Bazley's projection for a perturbed oscillator in three dimensions

(a) A particle in three dimensions has H = −∇² + V with V = V₀ + P, V₀ = r²/4 and P = 6/(r² + 1) (ħ²/2m = 1). E₀ is its lowest energy. Bound E₀ from below using only matrix elements of 1/P.
(b) E₀ is its lowest energy with angular momentum ℓ = 1. The rest is as in (a).

Bounds are rounded outwards (lower ones down, upper ones up). Gaps and percentages come from the rounded numbers as printed.

(a) The ground state has no node, so work among radial states. Here ∇²ψ = ψ″ + 2ψ′/r, with weight r².

With V₀ alone the levels are eₙ = (1/2)(4n + 3), so E₀ ≥ 3/2. As P > 0, Cauchy–Schwarz gives P ≥ Σ|φᵢ⟩(M⁻¹)ᵢⱼ⟨φⱼ| over the first few eigenfunctions, with Mᵢⱼ = (φᵢ, φⱼ/P). This leaves all other levels unmoved. Here 1/P = r²/6 + 1/6. In units of ‖φ₀‖², integrals are averages over e^(−r²/2), with ⟨rⁿ⁺²⟩/⟨rⁿ⟩ = n + 3.

Start with φ₀ = e^(−r²/4):
  M₀₀ = ⟨1/6 + r²/6⟩ = 1/6 + 1/2 = 2/3
The lowest level moves to 3/2 + 3/2 = 3, which is under e₁ = 7/2 and so bounds E₀.

Add φ₁ = (1 − r²/3)e^(−r²/4), of energy 7/2 and squared norm 2/3:
  M₀₁ = ⟨1/6 + r²/9 − r⁴/18⟩ = 1/6 + 1/3 − 5/6 = −1/3
  M₁₁ = ⟨1/6 + r²/18 − 5r⁴/54 + r⁶/54⟩ = 1/6 + 1/6 − 25/18 + 35/18 = 8/9
On this span the operator is diag(e) + M⁻¹diag(‖φ‖²) = [[87/26, 6/13], [9/13, 115/26]]. Its characteristic equation 52E² − 404E + 753 = 0 has no root below 3.1039, which is under e₂ = 11/2 and so bounds E₀.

Add φ₂ = (1 − 2r²/3 + r⁴/15)e^(−r²/4), of energy 11/2 and squared norm 8/15:
  M₀₂ = ⟨1/6 + r²/18 − r⁴/10 + r⁶/90⟩ = 1/6 + 1/6 − 3/2 + 7/6 = 0
  M₁₂ = ⟨1/6 − 16r⁴/135 + 2r⁶/45 − r⁸/270⟩ = 1/6 − 16/9 + 14/3 − 7/2 = −4/9
  M₂₂ = ⟨1/6 − r²/18 − 17r⁴/135 + 11r⁶/135 − 19r⁸/1350 + r¹⁰/1350⟩ = 1/6 − 1/6 − 17/9 + 77/9 − 133/10 + 77/10 = 16/15
On this span the operator is diag(e) + M⁻¹diag(‖φ‖²) = [[201/58, 18/29, 6/29], [27/29, 275/58, 12/29], [45/116, 15/29, 179/29]]. Its characteristic equation 116E³ − 1668E² + 7681E − 11244 = 0 has no root below 3.1097, which is under e₃ = 15/2 and so bounds E₀.

Upper bound. Take ψ = (1 + r²)φ with φ = e^(−7r²/24), where the prefactor cancels the denominator of P. Averaging over the normalized φ², ⟨rⁿ⁺²⟩/⟨rⁿ⟩ = 6(n + 3)/7, so ⟨r²⟩ = 18/7, ⟨r⁴⟩ = 540/49 and ⟨r⁶⟩ = 3240/49. Then
  norm = ⟨r⁴ + 2r² + 1⟩ = 540/49 + 36/7 + 1 = 841/49
  kinetic = ⟨49r⁶/144 − 119r⁴/72 + 289r²/144⟩ = 45/2 − 255/14 + 289/56 = 529/56
  potential = ⟨r⁶/4 + r⁴/2 + 25r²/4 + 6⟩ = 810/49 + 270/49 + 225/14 + 6 = 4323/98
and E₀ ≤ (529/56 + 4323/98)/(841/49) = 20995/6728 < 3.1206.

So 3.1097 ≤ E₀ ≤ 3.1206, a gap of 0.68% of the shift that P causes (1.61). Numerically (uncertified) E₀ ≈ 3.11167. On the same scale the lower bounds 1.5000, 3.0000, 3.1039 and 3.1097 miss it by 100%, 6.9%, 0.48% and 0.12%, and the upper by 0.55%.

(b) Writing ψ = rYf(r), with Y a spherical harmonic, makes f a radial function in 5 dimensions, with ∇²f = f″ + 4f′/r and weight r⁴.

With V₀ alone the levels are eₙ = (1/2)(4n + 5), so E₀ ≥ 5/2. Here 1/P = r²/6 + 1/6. In units of ‖φ₀‖², integrals are averages over e^(−r²/2), with ⟨rⁿ⁺²⟩/⟨rⁿ⟩ = n + 5.

Start with φ₀ = e^(−r²/4):
  M₀₀ = ⟨1/6 + r²/6⟩ = 1/6 + 5/6 = 1
The lowest level moves to 5/2 + 1 = 7/2, which is under e₁ = 9/2 and so bounds E₀.

Add φ₁ = (1 − r²/5)e^(−r²/4), of energy 9/2 and squared norm 2/5:
  M₀₁ = ⟨1/6 + 2r²/15 − r⁴/30⟩ = 1/6 + 2/3 − 7/6 = −1/3
  M₁₁ = ⟨1/6 + r²/10 − 3r⁴/50 + r⁶/150⟩ = 1/6 + 1/2 − 21/10 + 21/10 = 2/3
On this span the operator is diag(e) + M⁻¹diag(‖φ‖²) = [[37/10, 6/25], [3/5, 261/50]]. Its characteristic equation 100E² − 892E + 1917 = 0 has no root below 3.61, which is under e₂ = 13/2 and so bounds E₀.

Add φ₂ = (1 − 2r²/5 + r⁴/35)e^(−r²/4), of energy 13/2 and squared norm 8/35:
  M₀₂ = ⟨1/6 + r²/10 − 13r⁴/210 + r⁶/210⟩ = 1/6 + 1/2 − 13/6 + 3/2 = 0
  M₁₂ = ⟨1/6 + r²/15 − 43r⁴/525 + 3r⁶/175 − r⁸/1050⟩ = 1/6 + 1/3 − 43/15 + 27/5 − 33/10 = −4/15
  M₂₂ = ⟨1/6 + r²/30 − 17r⁴/175 + 17r⁶/525 − 9r⁸/2450 + r¹⁰/7350⟩ = 1/6 + 1/6 − 17/5 + 51/5 − 891/70 + 429/70 = 8/15
On this span the operator is diag(e) + M⁻¹diag(‖φ‖²) = [[143/38, 6/19, 12/133], [15/19, 207/38, 36/133], [15/38, 9/19, 1879/266]]. Its characteristic equation 1064E³ − 17316E² + 90598E − 151551 = 0 has no root below 3.6239, which is under e₃ = 17/2 and so bounds E₀.

Upper bound. Take f = (1 + r²)φ with φ = e^(−3r²/10), where the prefactor cancels the denominator of P. Averaging over the normalized φ², ⟨rⁿ⁺²⟩/⟨rⁿ⟩ = 5(n + 5)/6, so ⟨r²⟩ = 25/6, ⟨r⁴⟩ = 875/36 and ⟨r⁶⟩ = 4375/24. Then
  norm = ⟨r⁴ + 2r² + 1⟩ = 875/36 + 25/3 + 1 = 1211/36
  kinetic = ⟨9r⁶/25 − 42r⁴/25 + 49r²/25⟩ = 525/8 − 245/6 + 49/6 = 791/24
  potential = ⟨r⁶/4 + r⁴/2 + 25r²/4 + 6⟩ = 4375/96 + 875/72 + 625/24 + 6 = 25853/288
and E₀ ≤ (791/24 + 25853/288)/(1211/36) = 35345/9688 < 3.6484.

So 3.6239 ≤ E₀ ≤ 3.6484, a gap of 2.2% of the shift that P causes (1.13). Numerically (uncertified) E₀ ≈ 3.62911. On the same scale the lower bounds 2.5000, 3.5000, 3.6100 and 3.6239 miss it by 100%, 11%, 1.7% and 0.46%, and the upper by 1.7%.